Building the Kantorovich potential of three atoms on 12 sites of a simple cubic lattice

A finite lattice model has three atoms, at most one per site. The sites are A (0,0,0), B (0,0,1), C (1,0,1), D (0,1,1), E (1,1,1), F (2,1,1), G (0,0,2), H (1,0,2), J (0,1,2), K (1,1,2), L (2,1,2), M (0,0,3). The soft-core pair energy 200/(1 + r⁶/8) is rounded to w = 178, 100, 46, 22, 12, 7, 2 at squared distances r² = 1, 2, 3, 4, 5, 6, 9. The mean occupations are ρ = A 0.1, B 0.3, C 0.4, D 0.3, E 0.4, F 0.1, G 0.3, H 0.3, J 0.3, K 0.3, L 0.1, M 0.1. A plan is a mixture of configurations (lists of occupied sites) with these means, and V is the least mean repulsion of any plan. No quantum state with these occupations has less.

The pair energies are
    B   C   D   E   F   G   H   J   K   L   M
A 178 100 100  46   7  22  12  12   7   2   2
B     178 178 100  12 178 100 100  46   7  22
C         100 178 100 100 178  46 100  46  12
D             178  22 100  46 178 100  12  12
E                 178  46 100 100 178 100   7
F                       7  46  12 100 178   2
G                         178 178 100  12 178
H                             100 178 100 100
J                                 178  22 100
K                                     178  46
L                                           7

Given any potential u on the sites, call a configuration's repulsion minus its sum of u its net energy. If c is the lowest of the 220 net energies, averaging gives V ≥ c + Σ u_i ρ_i. Start from u = 0. The lowest configurations are AFM, ALM, so V ≥ c = 7 + 2 + 2 = 11.

If every lowest configuration has at most k atoms in a set S, but ρ(S) > k, raising u on S by δ gains δ(ρ(S) − k), until a fuller configuration ties. Each step scans many sets for an S with a large gain. It lists the configurations that are lowest, then one that ties with them soonest and its present net energy.
1. S = CEHK has ρ = 1.4 but gets none from AFM, ALM. AEM has 1 there, at 55, so δ = 44. Now u = (0, 0, 44, 0, 44, 0, 0, 44, 0, 44, 0, 0), c = 11, V ≥ 72.6.
2. S = BCDEGHJK has ρ = 2.6 but gets at most 1 from AEM, AFM, AKM, ALM. AEG has 2 there, at 114 − 44 = 70, so δ = 59. Now u = (0, 59, 103, 59, 103, 0, 59, 103, 59, 103, 0, 0), c = −48, V ≥ 167.
3. S = BCDEGHJK has ρ = 2.6 but gets at most 2 from AEG, AEH, AEM, AKM, BKM, CJL, CKM, DFH. BEH has 3 there, at 300 − 59 − 103 − 103 = 35, so δ = 83. Now u = (0, 142, 186, 142, 186, 0, 142, 186, 142, 186, 0, 0), c = −214, V ≥ 216.8.
4. S = BDGJ has ρ = 1.2 but gets at most 1 from AEG, AEH, BEH, BKM, CDK, CGK, CJL, CKM, DFH, EHJ. BEJ has 2 there, at 300 − 142 − 186 − 142 = −170, so δ = 44. Now u = (0, 186, 186, 186, 186, 0, 186, 186, 186, 186, 0, 0), c = −258, V ≥ 225.6.

The lowest configurations can now be mixed into ρ, and such a plan attains the bound:
probability | configuration | repulsion | sum of u
0.1 | AEG | 46 + 22 + 46 = 114 | 372
0.1 | BEH | 100 + 100 + 100 = 300 | 558
0.1 | BEJ | 100 + 100 + 100 = 300 | 558
0.1 | BKM | 46 + 22 + 46 = 114 | 372
0.1 | CDG | 100 + 100 + 100 = 300 | 558
0.1 | CDK | 100 + 100 + 100 = 300 | 558
0.1 | CGK | 100 + 100 + 100 = 300 | 558
0.1 | CJL | 46 + 46 + 22 = 114 | 372
0.1 | DFH | 22 + 46 + 46 = 114 | 372
0.1 | EHJ | 100 + 100 + 100 = 300 | 558
Hence V = 0.1·114 + 0.1·300 + 0.1·300 + 0.1·114 + 0.1·300 + 0.1·300 + 0.1·300 + 0.1·114 + 0.1·114 + 0.1·300 = 225.6, which is 210.89 below the mean field, Σ_{i<j} w_ij ρ_i ρ_j = 436.49. Relative to that 210.89, the gap was 102% initially, 73% after step 1, 28% after step 2 and 4.2% after step 3.

Other starting points would have given:
trial potential | u, rounded | lowest | V ≥ | gap
the Hartree potential Σ_{j≠i} w_ij ρ_j | 159, 314, 308, 306, 315, 190, 301, 318, 293, 325, 176, 146 | DFH | 173.4 | 25%
the Fermi–Amaldi potential, 2/3 of Σ_{j≠i} w_ij ρ_j | 106, 209, 205, 204, 210, 126, 200, 212, 195, 217, 118, 97 | DFH | 153.8 | 34%
the potential of ρ less the one unit of charge nearest the site (its own first) | 45, 189, 201, 182, 208, 61, 176, 193, 169, 200, 55, 33 | DFH | 193.7 | 15%